Three neutrons in the 0j15/2 shell with J = 0 and J = 14 pairing: bounds on the lowest I = 19/2 level

Three neutrons occupy one j = 15/2 orbit, a finite basis of 16 states. In MeV,
H = −n₀ − n₁₄,
where n_J counts the pairs of angular momentum J = 0, 2, …, 14. Bound E, the lowest of the two levels with total spin I = 19/2.

After allowing for any numerical error, bounds are rounded outwards (lower ones down, upper ones up), and the certificate's collected terms down. Gaps and percentages come from the printed numbers.

⟨H⟩ depends only on the mean n_J ≥ 0, so minimizing it under any conditions that every state obeys bounds E from below. There are 3·2/2 = 3 pairs, so E ≥ 3·(−1) = −3. Written as a sum over pairs, I² fixes X = 6 n₂ + 20 n₄ + 42 n₆ + 72 n₈ + 110 n₁₀ + 156 n₁₂ + 210 n₁₄ at I(I + 1) + 3·1·j(j + 1) = 399/4 + 765/4 = 291. These sum rules still give −3.000, at n₀ = 113/70 and n₁₄ = 97/70.

The square of the rank-k multipole operator (k = 2, …, 15) can't be negative. Recoupled into pairs, it is G_k = 3 + 2 Σ R_k(J) n_J ≥ 0, with R_k(J) = −16{15/2 15/2 J; 15/2 15/2 k} (a 6j symbol). With v particles unpaired (the seniority), the quasi-spin Casimir gives n₀ = (3 − v)(15 − v)/32. Only v = 3 occurs here, so n₀ = 0.

Of these 15 inequalities the minimum violates eight. Each step imposes the violated one that raises the bound most. Only the closest runners-up are named, and bounds come from the unrounded minima.
1. Imposing n₀ ≤ 0 gives E ≥ −1.339, at n₂ = 113/68 and n₁₄ = 91/68. In its place, G₅ (which was −1.5) would give −2.438, G₃ (which was −1.0) would give −2.583 and G₇ (which was −0.70) would give −2.729.
2. G₃ = 3 − (881790 n₀ + 642694 n₂ + 194470 n₄ − 236642 n₆ − 400722 n₈ − 164970 n₁₀ + 294294 n₁₂ + 248430 n₁₄)/440895 is −0.176 there. Imposing G₃ ≥ 0 gives E ≥ −1.326, at n₂ ≈ 1.49, n₄ ≈ 0.185 and n₁₄ ≈ 1.33.
Now all 15 hold. For a certificate, subtract the conditions with rounded multipliers, collect terms, and give all 3 pairs the lowest coefficient:
H ≥ H − 0.992 (−n₀) − 0.0718 G₃ + 0.00522 (X − 291)
≥ −1.7345 + 0.1356 n₀ + 0.1359 n₂ + 0.1360 n₄ + 0.1807 n₆ + 0.3105 n₈ + 0.5473 n₁₀ + 0.8622 n₁₂ + 0.1366 n₁₄
≥ −1.7345 + 3·0.1356 ≥ −1.328. The unrounded certificate, which isn't printed, proves the stronger −1.326.
Leaving out one group at a time, the linear program falls to −2.420 without seniority and to −1.339 without the odd-rank G_k, and can spare the even-rank G_k.

Trial states in this sector bound E from above. One of greatest G₂, with n_J ≈ 0, 0.62, 0.12, 0.65, 0.52, 0.09, 0.03, 0.98, gives E ≤ −0.978. The best I = 19/2 vector in 14 determinants (20 ms), with n_J ≈ 0, 0.47, 0.19, 0.77, 0.53, 0.03, 0.0002, 1.00, gives E ≤ −1.000. The best vector's excess of 0.328 MeV over −1.328 comes from the certificate's terms (multiplier times value in the unrounded state), led by 0.0718·2.57 for G₃ (56%), 0.1749·0.532 for n₈ (28%), 0.0451·0.774 for n₆ (11%) and 0.4117·0.0315 for n₁₀ (4%). The other 1% is rounding and smaller terms.

For O of the form a†a†a† (T1) or a†a†a (T2), the three-body terms of O†O + OO† ≥ 0 cancel, which leaves 40 matrix conditions on the n_J, of size ≤ 8. Step 2 violates eight, above all T2 at rank 9/2. That one implies −54 n₀ − 38 n₂ + 113 n₄ + 136 n₆ + 44 n₈ + 45 n₁₀ + 98 n₁₂ − 5 n₁₄ ≥ 0, where step 2 has −42, and this cut alone gives −1.307. With all 40, a minimum (uncertified) has n_J ≈ 0.00, 1.15, 0.55, 0.00, 0.00, 0.00, 0.00, 1.30.
conditions | E ≥ | gap | time
sum rules | −3.000 | 200% | <1 ms
linear program | −1.326 | 33% | 2 ms
+ T1 | −1.326 | 33% | 40 ms
+ T2 | −1.301 | 30% | 90 ms
Gaps to the upper bound are shares of the 1 MeV spread of the pair energies. So −1.301 ≤ E ≤ −1.000 MeV, with the lower bound from the T2 row, whose own certificate isn't printed.

Nearby spins have these numbers of levels, two lower bounds and upper bound.
I | levels | linear program | + T1, T2 | E ≤
11/2 | 2 | −0.992 | −0.965 | 0.001
13/2 | 2 | −1.060 | −1.034 | −0.999
15/2 | 3 | −2.007 | −1.984 | −1.613
17/2 | 2 | −1.227 | −1.203 | −0.999
19/2 | 2 | −1.326 | −1.301 | −1.000
21/2 | 2 | −1.436 | −1.407 | −0.998
23/2 | 2 | −1.554 | −1.521 | −1.004
25/2 | 1 | −1.677 | −1.644 | −0.985
A further trial vector, of unrestricted spin, puts the ground state at or below −2.277. Run on all 18 possible spins, listed or not, the linear program leaves I = 35/2 or 39/2 for it, the least bound among the rest being −2.265 at I = 33/2. Adding T1 and T2 proves that I = 39/2, the least bound among the rest being −2.184 at I = 35/2.